Sums of squares for a spin-½ chain with XZ, X and Z terms

Each site n ∈ ℤ has a spin ½, with Pauli matrices Xₙ, Yₙ, Zₙ, and

H = Σₙ [XₙZₙ₊₁ + Xₙ − Zₙ].

Bound the ground-state energy per site, e, by writing H as a constant plus squares.

Bounds are rounded outwards (lower ones down, upper ones up). Gaps come from the printed numbers.

Term by term, e ≥ −3. Anticommuting terms do better, with a term shared among its translates where that helps: (X₁ − Z₁)² = 2 and (0.5X₁Z₂ + 0.5X₂Z₃)² = 0.5, so e ≥ −√2 − √0.5 ≥ −2.122.

A square A†A has a nonnegative mean, and a Pauli string's lies in [−1, 1]. Write ≃ for equality once summed over translates.
A = 10 + 5X₂ − 5Z₂ + 2X₁Z₂ + 2X₂Z₃ has A†A = 158 − 20X₁ + 100X₂ − 100Z₂ + 20Z₃ + 40X₁Z₂ + 40X₂Z₃ ≃ 158 + 80X₁ − 80Z₁ + 80X₁Z₂.
The summand of H is then ≃ 0.0125 A†A − 1.975, so e ≥ −1.975.

A better choice:
B = 5 − 2X₁ − 5iY₁ − 7Z₁ + 2X₁Z₂ has B†B = 107 + 50X₁ − 90Z₁ − 8Z₂ + 20X₁Z₂ + 20Z₁Z₂ ≃ 107 + 50X₁ − 98Z₁ + 20X₁Z₂ + 20Z₁Z₂.
C = 10 + iY₁ + 6X₂ − 5Z₂ + 3X₁Z₂ + 2X₂Z₃ has C†C = 175 − 30X₁ + 120X₂ − 100Z₂ + 24Z₃ + 60X₁Z₂ − 6Z₁Z₂ + 40X₂Z₃ ≃ 175 + 90X₁ − 76Z₁ + 100X₁Z₂ − 6Z₁Z₂.
The summand of H is then ≃ 0.0029 B†B + 0.00942 C†C − 1.9588 + 0.0072 X₁ + 0.00012 Z₁ − 0.00148 Z₁Z₂, so e ≥ −1.9588 − 0.0072 − 0.00012 − 0.00148 = −1.9676.

Matrix-product states of bond dimension χ give e ≤ −1.946924 (χ = 2) and −1.946932 (χ = 4 to 32). From its unrounded means, the best has ⟨B†B⟩ = 1.5 and ⟨C†C⟩ = 1.38. With their weights these contribute 0.0044 + 0.0130 = 0.0174 to its excess of about 0.0207 over −1.9676, and the leftover strings the rest. The best product state found has −1.914214, which puts the correlation energy at about 0.032718. Gaps to −1.946932 below are fractions of that.

A semidefinite program finds the best squares built from all strings, of limited length, in a window of sites, with leftover terms of H bounded by their size:

most factors | most sites spanned | window | strings | e ≥ | gap | time
1 | 1 | 4 | 13 | −1.962 | 46% | 0.02 s
1 | 1 | 12 | 37 | −1.960 | 40% | 0.03 s
2 | 2 | 4 | 40 | −1.94756 | 1.9% | 0.03 s
2 | 2 | 10 | 112 | −1.946937 | 0.015% | 0.5 s
2 | 3 | 6 | 100 | −1.946951 | 0.058% | 0.3 s
3 | 3 | 4 | 112 | −1.94756 | 1.9% | 0.2 s
3 | 3 | 6 | 208 | −1.946951 | 0.058% | 3 s
2 | 3 | 10 | 184 | −1.946933 | 0.0031% | 3 s

So −1.946933 ≤ e ≤ −1.946932. The lower bound comes from the row (2, 3, 10), by a separate certificate that is not printed. The row (2, 2, 10) falls from −1.946937 to −1.94704 when the squares may not use Yₙ anywhere, −1.946961 without Xₙ and −1.946961 without Zₙ. Dropping the identity, XₙXₙ₊₁, ZₙZₙ₊₁, XₙZₙ₊₁ or XₙYₙ₊₁ alone costs at most 0.000008. Other strings, which it uses no more than these, were not tested.

uncertified mean | best row's optimum | trial state
XₙZₙ₊₁ | −0.557 | −0.557
Xₙ | −0.695 | −0.695
Zₙ | 0.695 | 0.695
ZₙZₙ₊₁ | 0.426 | 0.426